Ground-state bootstrap of a pair of quartic oscillators

On the whole of ℝ², with ħ = 1, H = ½(p_x² + p_y²) + V and
  V = 0.5(x² + y²) + 0.25(x⁴ + y⁴) + (x − y)² + 0.25x.
Bound the ground energy E₀ on both sides.

Bounds, including derived ones, are rounded outwards (lower ones down, upper ones up). Widths, growth factors and percentages come from the printed numbers, and keep two significant digits.

Expanded, V = 0.25x⁴ + 0.25y⁴ + 1.5x² − 2xy + 1.5y² + 0.25x. The partial derivatives of V are
  V_x = x³ + 3x − 2y + 0.25
  V_y = y³ − 2x + 3y
Stationarity, ⟨[H, O]⟩ = 0, gives
  O = xp_x: ⟨p_x²⟩ = ⟨x⁴⟩ + 3⟨x²⟩ − 2⟨xy⟩ + 0.25⟨x⟩
  O = yp_y: ⟨p_y²⟩ = ⟨y⁴⟩ − 2⟨xy⟩ + 3⟨y²⟩
  O = p_x: ⟨x³⟩ + 3⟨x⟩ − 2⟨y⟩ + 0.25 = 0
  O = p_y: ⟨y³⟩ − 2⟨x⟩ + 3⟨y⟩ = 0
So E₀ = ⟨ε⟩, with ε = 0.75x⁴ + 0.75y⁴ + 3x² − 4xy + 3y² + 0.375x.

Every state has ⟨O†O⟩ ≥ 0, and the ground state also has ⟨O†[H, O]⟩ ≥ 0, as O cannot lower its energy. For O = ∂_x + W, with a polynomial W, these are ⟨P⟩ ≥ 0 and ⟨N⟩ ≥ 0, where
  P = xV_x + W² − W_x, N = ½V_xx − 2WV_x + 0.5|∇W|², and likewise in the other variables.

From below:
  O = ∂_x + 0.14 + 1.7x − 0.58y − 0.05x² − 0.01y²: P₁ = 1.0025x⁴ + 0.001x²y² + 0.0001y⁴ − 0.17x³ + 0.058x²y − 0.034xy² + 0.0116y³ + 5.876x² − 3.972xy + 0.3336y² + 0.826x − 0.1624y − 1.6804
  O = ∂_y + 0.04 − 0.58x + 1.7y − 0.02x² − 0.03y²: P₂ = 0.0004x⁴ + 0.0012x²y² + 1.0009y⁴ + 0.0232x³ − 0.068x²y + 0.0348xy² − 0.102y³ + 0.3348x² − 3.972xy + 5.8876y² − 0.0464x + 0.196y − 1.6984
  ε − 0.5P₁ − 0.5P₂ = 0.24855x⁴ − 0.0011x²y² + 0.2495y⁴ + 0.0734x³ + 0.005x²y − 0.0004xy² + 0.0452y³ − 0.1054x² − 0.028xy − 0.1106y² − 0.0148x − 0.0168y + 1.6894
This equals 1.654 + vᵀGv, where the positive pivots of G's Gaussian elimination show that it is a sum of squares:
  v = (y², x², y, x, 1), G = [0.2495, −0.00055, 0.0226, −0.0002, −0.064; −0.00055, 0.24855, 0.0025, 0.0367, −0.063; 0.0226, 0.0025, 0.0174, −0.014, −0.0084; −0.0002, 0.0367, −0.014, 0.0206, −0.0074; −0.064, −0.063, −0.0084, −0.0074, 0.0354], pivots ≈ 0.25, 0.25, 0.015, 0.0017, 0.0027
Hence E₀ ≥ 1.654.

From above:
  O = ∂_x + 2.1x + 0.1y: N₃ = −4.2x⁴ − 0.2x³y − 11.1x² + 7.8xy + 0.4y² − 1.05x − 0.05y + 3.71
  O = ∂_y + 0.1x + 2.1y: N₄ = −0.2xy³ − 4.2y⁴ + 0.4x² + 7.8xy − 11.1y² + 3.71
  −ε − 0.26N₃ − 0.26N₄ + 0.05V_x + 0.02V_y = 0.342x⁴ + 0.052x³y + 0.052xy³ + 0.342y⁴ + 0.05x³ + 0.02y³ − 0.218x² − 0.056xy − 0.218y² + 0.008x − 0.027y − 1.9167
This equals −2.015 + vᵀGv:
  v = (y², xy, x², y, x, 1), G = [0.342, 0.026, −0.02, 0.01, −0.018, −0.12; 0.026, 0.04, 0.026, 0.018, −0.012, −0.024; −0.02, 0.026, 0.342, 0.012, 0.025, −0.12; 0.01, 0.018, 0.012, 0.022, −0.004, −0.0135; −0.018, −0.012, 0.025, −0.004, 0.022, 0.004; −0.12, −0.024, −0.12, −0.0135, 0.004, 0.0983], pivots ≈ 0.34, 0.038, 0.32, 0.014, 0.015, 0.0056
Hence E₀ ≤ 2.015.

Give weight 1 to x and y and weight 2 to each momentum. Both conditions, for all O up to a total weight, and stationarity, for products of two such O, form a semidefinite program in the moments. Its least and greatest ⟨H⟩ bound E₀, and its duals are checked exactly. The width between the bounds is relative to the zero-point energy, E₀ − min V ≈ 1.77.

constraints | free moments | lower | upper | width | seconds
⟨V⟩ with position moments only | 14 | −0.0187 | none | — | 0.02
weight 2, without ⟨O†[H, O]⟩ ≥ 0 | 11 | 1.666 | none | — | 0.01
weight 2 (8 operators) | 17 | 1.666 | 1.89 | 0.13 | 0.02
weight 3 (16 operators) | 35 | 1.75499 | 1.7589 | 0.0022 | 0.07
weight 4 (30 operators) | 52 | 1.75519434 | 1.755206 | 6.6×10⁻⁶ | 0.4
weight 5 (50 operators) | 85 | 1.75519478 | 1.75519479 | 5.6×10⁻⁹ | 2

Trial states give E₀ ≤ 1.830 (Hartree product) and E₀ ≤ 1.75519479 (44 oscillator states a variable). The bootstrap's upper bound passes the first at weight 3.

With constraints left out at weight 3, each bound's distance from the opposite end of the best interval, [1.75519478, 1.75519479], grows by the factor in brackets:

restriction | lower | upper
no O above weight 2 mixes variables | 1.75440 (×3.9) | 1.7601 (×1.3)
⟨O†O⟩ only without momenta | 1.09 (×3200) | 1.840 (×23)
⟨O†O⟩ only to weight 2 | 1.666 (×440) | 1.89 (×36)
no O of weight 3 acts on x | 1.711 (×220) | 1.814 (×16)
no O of weight 3 acts on y | 1.711 (×220) | 1.814 (×16)

The same constraints bound other means. The further columns are uncertified.

mean of | certified at weight 3 | a loose optimum at weight 2, without ⟨O†[H, O]⟩ ≥ 0 | Hartree product state
x | [−0.0914, −0.0889] | −0.084 | −0.093
y | [−0.0486, −0.0461] | −0.042 | −0.050
x² | [0.2938, 0.2964] | 0.33 | 0.27
y² | [0.2884, 0.2910] | 0.33 | 0.26
xy | [0.0837, 0.0859] | 0.11 | 0.0046
x⁴ | [0.2504, 0.2582] | 0.12 | 0.21
p_x² | [0.9457, 0.9491] | 0.87 | 0.97

The variance of x is at least 0.285, so the dipole sum rule makes its polarizability at least 4 × 0.285² ≥ 0.324. A Gaussian with variances 0.26 and 0.26, centred at (−0.09, −0.05), gives E₀ ≤ 1.8315, above the best upper bound by 4.3% of the zero-point energy. The harmonic approximation min V + ½Σω, with min V ≈ −0.019 and ω ≈ 1.02, 2.25, gives 1.616, which is provably too low.